Intermediate Hamiltonians for the Hulthén potential

In the continuum in three dimensions, H = −½∇² + V(r) in atomic units, with V(r) = −0.025/(e^(0.025r) − 1). Bound the lowest level E with ℓ = 1, by splitting off a solvable Coulomb Hamiltonian H₀ and projecting the rest on N functions. Errors, in brackets, are relative to the binding energy.

Bounds are rounded outwards (lower ones down, upper ones up), and the Sturmians' κ and Z in the safe direction. Errors come from the printed numbers.

Write H = H₀ + W with W > 0. By Cauchy–Schwarz, W ≥ Σ|i⟩(B⁻¹)ᵢⱼ⟨j| for any N functions, where Bᵢⱼ = ⟨i|1/W|j⟩. Bazley takes H₀'s lowest eigenstates, so the levels are bounded below by those of an N×N matrix, but capped at the first level of H₀ that is left out. Ritz's upper bound uses ⟨i|W|j⟩ in place of B⁻¹. Integrals and eigenvalues are enclosed in interval arithmetic, and errors are measured from the middle of a validated node count's interval. The tables give that matrix's lowest eigenvalue, the cap, and the resulting bounds.

For ℓ = 1, −0.112760466 < E < −0.112760465, and the next level is between −0.043707 and −0.043706. The base potential −1.05/r leaves W = 1.05/r − 0.025/(e^(0.025r) − 1). H₀'s levels begin −441/3200, −49/800 and −441/12800, and its first two reduced radial functions are r²e^(−21r/40) and (1 − 7r/40)r²e^(−7r/20). In the first, ⟨1/W⟩ ≈ 41.9470, whose inverse 0.0238396 replaces ⟨W⟩ ≈ 0.0253771. For N = 2, with normalized functions, B ≈ [[41.9470, −5.90205], [−5.90205, 59.7858]] and B⁻¹ ≈ [[0.0241754, 0.00238659], [0.00238659, 0.0169620]].
N | matrix's lowest | cap | lower | Ritz | lower, next level
1 | −0.11397 | −49/800 | −0.1140 (1.1%) | −0.11243 (0.29%) | −0.0613 (40%)
2 | −0.113719 | −441/12800 | −0.11372 (0.85%) | −0.11259 (0.15%) | −0.04421 (1.2%)
3 | −0.113638 | −0.02205 | −0.11364 (0.78%) | −0.11262 (0.12%) | −0.04415 (1.0%)
4 | −0.113602 | −49/3200 | −0.11361 (0.75%) | −0.11264 (0.11%) | −0.04412 (0.95%)
6 | −0.113570 | −441/51200 | −0.11357 (0.72%) | −0.11265 (0.098%) | −0.04409 (0.88%)

The deeper base −3.8/r, tuned for N = 6, has the levels −1.805, −361/450 and −0.45125. In its lowest state, ⟨1/W⟩ ≈ 0.466664, whose inverse 2.14287 replaces ⟨W⟩ ≈ 2.67243. For N = 2, with normalized functions, B ≈ [[0.4666643, −0.1635691], [−0.1635691, 1.155628]] and B⁻¹ ≈ [[2.25473, 0.319137], [0.319137, 0.910501]].
N | matrix's lowest | cap | lower | Ritz | lower, next level
1 | 0.3379 | −361/450 | −0.803 (612%) | 0.868 (870%) | −0.803 (1740%)
2 | −0.0829 | −0.45125 | −0.452 (301%) | −0.065 (42%) | −0.452 (934%)
3 | −0.112080 | −0.2888 | −0.289 (156%) | −0.1106 (1.9%) | −0.289 (561%)
4 | −0.113007 | −361/1800 | −0.201 (78%) | −0.11248 (0.25%) | −0.201 (360%)
6 | −0.113010 | −361/3200 | −0.11301 (0.22%) | −0.11249 (0.24%) | −0.1129 (158%)
The cap sets the lower bound on E at N = 1, 2, 3 and 4.

Bound Coulomb states are not complete, but the Sturmians Sₙ, which are r² e^(−κr) times Laguerre polynomials orthonormal in the weight 1/r, are. With a base −Z/r, they make H₀ + ½κ² diagonal, with entries κ(n + 2) − Z for n = 0, 1, …. Projecting W on Sₙ/r then proves E ≥ −½κ² if that diagonal plus B⁻¹ is positive, and no omitted entry is negative. Any Z ≥ 1 keeps W positive, and Z is taken about as large as the omitted entries allow. The Ritz column uses its own κ, at which −½κ² is its result. For N = 1, κ = 0.4748996 and Z = 1.42 give the entries −0.4702008 and 0.0046988, and B⁻¹ ≈ 0.47020094 lifts the first to 1.4×10⁻⁷. For N = 2, κ = 0.474890474 and Z = 1.89 give the entries −0.940219052, −0.465328578 and 0.009561896. Then B ≈ [[1.06288910442, 0.0277506236545], [0.0277506236545, 1.03749613809]], and the sum [[0.00127035693, −0.0251826656], [−0.0251826656, 0.499204010]] has determinant 6.3×10⁻¹⁰.
N | κ | Z | lower | Sturmian Ritz | time
1 | 0.4748996 | 1.42 | −0.1127649 (0.0039%) | −0.11243 (0.29%) | 0.2 s
2 | 0.474890474 | 1.89 | −0.112760482 (0.000015%) | −0.1127590 (0.0013%) | 0.4 s
From below, one Sturmian beats the best result with six bound states.